Building the Kantorovich potential of four electrons on 10 sites of a diamond lattice

A finite lattice model has four electrons, at most one per site. With coordinates in units of 1/√3, the sites are A (3,3,0), B (2,4,1), C (1,3,2), D (2,2,3), E (0,4,3), F (1,1,4), G (5,1,4), H (3,3,4), J (2,0,5), K (4,2,5). The screened pair energy 120 exp(−r/5)/r is rounded to w = 98, 53, 43, 33, 29, 24, 22, 19, 18 at squared distances r² = 1, 8/3, 11/3, 16/3, 19/3, 8, 9, 32/3, 35/3. The mean occupations are ρ = A 0.5, B 0.9, C 0.9, D 0.4, E 0.4, F 0.2, G 0.1, H 0.3, J 0.1, K 0.2. A plan is a mixture of configurations (lists of occupied sites) with these means, and V is the least mean repulsion of any plan. No quantum state with these occupations has less.

The pair energies are
   B  C  D  E  F  G  H  J  K
A 98 53 43 29 24 24 33 18 22
B    98 53 53 29 22 43 19 24
C       98 98 53 24 53 29 29
D          53 98 43 98 53 53
E             43 18 43 24 24
F                33 53 98 43
G                   53 43 98
H                      43 98
J                         53

Given any potential u on the sites, call a configuration's repulsion minus its sum of u its net energy. If c is the lowest of the 210 net energies, averaging gives V ≥ c + Σ u_i ρ_i. Start from u = 0. The lowest configuration is AEGJ, so V ≥ c = 29 + 24 + 18 + 18 + 24 + 43 = 156.

If every lowest configuration has at most k electrons in a set S, but ρ(S) > k, raising u on S by δ gains δ(ρ(S) − k), until a fuller configuration ties. Each step scans many sets for an S with a large gain. It lists the configurations that are lowest, then one that ties with them soonest and its present net energy. A site written twice counts double, and is raised by 2δ.
1. S = ABCDH has ρ = 3 but gets 1 from AEGJ. AEHJ has 2 there, at 190, so δ = 34. Now u = (34, 34, 34, 34, 0, 0, 0, 34, 0, 0), c = 122, V ≥ 224.
2. S = BCDEFH has ρ = 3.1 but gets at most 2 from AEGJ, AEHJ. AEFH has 3 there, at 225 − 34 − 34 = 157, so δ = 35. Now u = (34, 69, 69, 69, 35, 35, 0, 69, 0, 0), c = 52, V ≥ 262.5.
3. S = ABCE has ρ = 2.7 but gets 2 from AEFH, AEHJ, BEHJ. ABEH has 3 there, at 299 − 34 − 69 − 35 − 69 = 92, so δ = 40. Now u = (74, 109, 109, 69, 75, 35, 0, 69, 0, 0), c = −28, V ≥ 290.5.
4. S = BCDK has ρ = 2.4 but gets at most 1 from ABEH, AEFH, AEHJ, BEHJ. BDEG has 2 there, at 242 − 109 − 69 − 75 = −11, so δ = 17. Now u = (74, 126, 126, 86, 75, 35, 0, 69, 0, 17), c = −45, V ≥ 314.3.
5. S = CD has ρ = 1.3 but gets at most 1 from ABEH, BDEG, BEHJ. ACDK has 2 there, at 298 − 74 − 126 − 86 − 17 = −5, so δ = 40. Now u = (74, 126, 166, 126, 75, 35, 0, 69, 0, 17), c = −85, V ≥ 326.3.
6. S = ABC has ρ = 2.3 but gets at most 2 from ACDK, BDEG. ABCK has 3 there, at 324 − 74 − 126 − 166 − 17 = −59, so δ = 26. Now u = (100, 152, 192, 126, 75, 35, 0, 69, 0, 17), c = −137, V ≥ 334.1.
7. S = BEF has ρ = 1.5 but gets at most 1 from ABCK, ACDK. ABCF has 2 there, at 355 − 100 − 152 − 192 − 35 = −124, so δ = 13. Now u = (100, 165, 192, 126, 88, 48, 0, 69, 0, 17), c = −150, V ≥ 340.6.
8. S = CEJ has ρ = 1.4 but gets 1 from ABCF, ABCK, ABDE. ABCJ has 2 there, at 315 − 100 − 165 − 192 = −142, so δ = 8. Now u = (100, 165, 200, 126, 96, 48, 0, 69, 8, 17), c = −158, V ≥ 343.8.
9. S = BCDEFGHK has ρ = 3.4 but gets at most 3 from ABCF, ABCJ, ABCK, ABDE, ACEK. BCFG has 4 there, at 259 − 165 − 200 − 48 = −154, so δ = 4. Now u = (100, 169, 204, 130, 100, 52, 4, 73, 8, 21), c = −170, V ≥ 345.4.
10. S = CDH has ρ = 1.6 but gets 1 from ABCF, ABCK, ABDE, ACEK, BCFG, BCFK. BCDG has 2 there, at 338 − 169 − 204 − 130 − 4 = −169, so δ = 1. Now u = (100, 169, 205, 131, 100, 52, 4, 74, 8, 21), c = −171, V ≥ 346.
11. S = BCE has ρ = 2.2 but gets 2 from ABCF, ABCK, ABDE, ACEK, BCDG, BCDK, BCFG, BCFH, BCFK, BCHJ. BCEK has 3 there, at 326 − 169 − 205 − 100 − 21 = −169, so δ = 2. Now u = (100, 171, 207, 131, 102, 52, 4, 74, 8, 21), c = −175, V ≥ 346.4.
12. S = ACDH has ρ = 2.1 but gets at most 2 from ABCF, ABCK, ABDE, ACEK, BCDG, BCDK, BCEK, BCFG, BCFH, BCFK, BCHJ. ABCH has 3 there, at 378 − 100 − 171 − 207 − 74 = −174, so δ = 1. Now u = (101, 171, 208, 132, 102, 52, 4, 75, 8, 21), c = −177, V ≥ 346.5.
13. S = BCE has ρ = 2.2 but gets 2 from ABCF, ABCH, ABCK, ABDE, ACEH, ACEK, BCDG, BCDK, BCFH, BCHJ. BCEK has 3 there, at 326 − 171 − 208 − 102 − 21 = −176, so δ = 1. Now u = (101, 172, 209, 132, 103, 52, 4, 75, 8, 21), c = −179, V ≥ 346.7.
14. S = ABCCDEJ has ρ = 4.1 but gets at most 4 from ABCF, ABCH, ABCK, ABDE, ACEH, ACEK, BCDG, BCDK, BCEK, BCFH, BCHJ. ABCJ has 5 there, at 315 − 101 − 172 − 209 − 8 = −175, so δ = 4. Now u = (105, 176, 217, 136, 107, 52, 4, 75, 12, 21), c = −195, V ≥ 347.1.
15. S = BCDEFH has ρ = 3.1 but gets at most 3 from ABCF, ABCH, ABCJ, ABCK, ABDE, ACEH, ACEK, BCDG, BCDK, BCEK, BCHJ. BCFH has 4 there, at 329 − 176 − 217 − 52 − 75 = −191, so δ = 4. Now u = (105, 180, 221, 140, 111, 56, 4, 79, 12, 21), c = −207, V ≥ 347.5.
16. S = ABCCDEJ has ρ = 4.1 but gets at most 4 from ABCF, ABCH, ABDE, ACEH, BCDG, BCDK, BCEK, BCFH, BCHJ. ABCD has 5 there, at 443 − 105 − 180 − 221 − 140 = −203, so δ = 4. Now u = (109, 184, 229, 144, 115, 56, 4, 79, 16, 21), c = −223, V ≥ 347.9.
17. S = BCDEFH has ρ = 3.1 but gets at most 3 from ABCD, ABCF, ABCH, ABCJ, ABDE, ACDE, ACEH, BCDG, BCDJ, BCDK, BCEJ, BCEK, BCHJ. BCDE has 4 there, at 453 − 184 − 229 − 144 − 115 = −219, so δ = 4. Now u = (109, 188, 233, 148, 119, 60, 4, 83, 16, 21), c = −235, V ≥ 348.3.

The lowest configurations can now be mixed into ρ, and such a plan attains the bound:
probability | configuration | repulsion | sum of u
0.2 | ABCD | 98 + 53 + 43 + 98 + 53 + 98 = 443 | 678
0.2 | BCEK | 98 + 53 + 24 + 98 + 29 + 24 = 326 | 561
0.1 | ABCF | 98 + 53 + 24 + 98 + 29 + 53 = 355 | 590
0.1 | ABDE | 98 + 43 + 29 + 53 + 53 + 53 = 329 | 564
0.1 | ACEH | 53 + 29 + 33 + 98 + 53 + 43 = 309 | 544
0.1 | BCDG | 98 + 53 + 22 + 98 + 24 + 43 = 338 | 573
0.1 | BCFH | 98 + 29 + 43 + 53 + 53 + 53 = 329 | 564
0.1 | BCHJ | 98 + 43 + 19 + 53 + 29 + 43 = 285 | 520
Hence V = 0.2·443 + 0.2·326 + 0.1·355 + 0.1·329 + 0.1·309 + 0.1·338 + 0.1·329 + 0.1·285 = 348.3, which is 60.57 below the mean field, Σ_{i<j} w_ij ρ_i ρ_j = 408.87. Relative to that 60.57, the gap was 317% initially, 56% after step 4, 4.8% after step 9, 2.6% after step 13 and 0.66% after step 16.

Since c doesn't depend on ρ, the same u is a tangent bound for every other density:
charge moved | tangent bound | exact | an optimal plan
0.1 from F to B | 348.3 + 0.1·128 = 361.1 | 361.1 | 0.2 ABCD + 0.2 BCEK + 0.1 ABCF + 0.1 ABCH + 0.1 ABDE + 0.1 BCDG + 0.1 BCEH + 0.1 BCHJ
0.3 from C to J | 348.3 − 0.3·217 = 283.2 | 289.5 | 0.3 ABDE + 0.2 BCFK + 0.2 BCHJ + 0.1 ABCJ + 0.1 ACHJ + 0.1 BDEG
0.4 from A to D | 348.3 + 0.4·39 = 363.9 | 367.9 | 0.2 BCDE + 0.2 BCDK + 0.2 BCFH + 0.1 ACDE + 0.1 BCDG + 0.1 BCDJ + 0.1 BDEH
0.4 from E to D | 348.3 + 0.4·29 = 359.9 | 369.3 | 0.3 ABCD + 0.2 BCDK + 0.1 ABDH + 0.1 ACFH + 0.1 BCDG + 0.1 BCDJ + 0.1 BCFH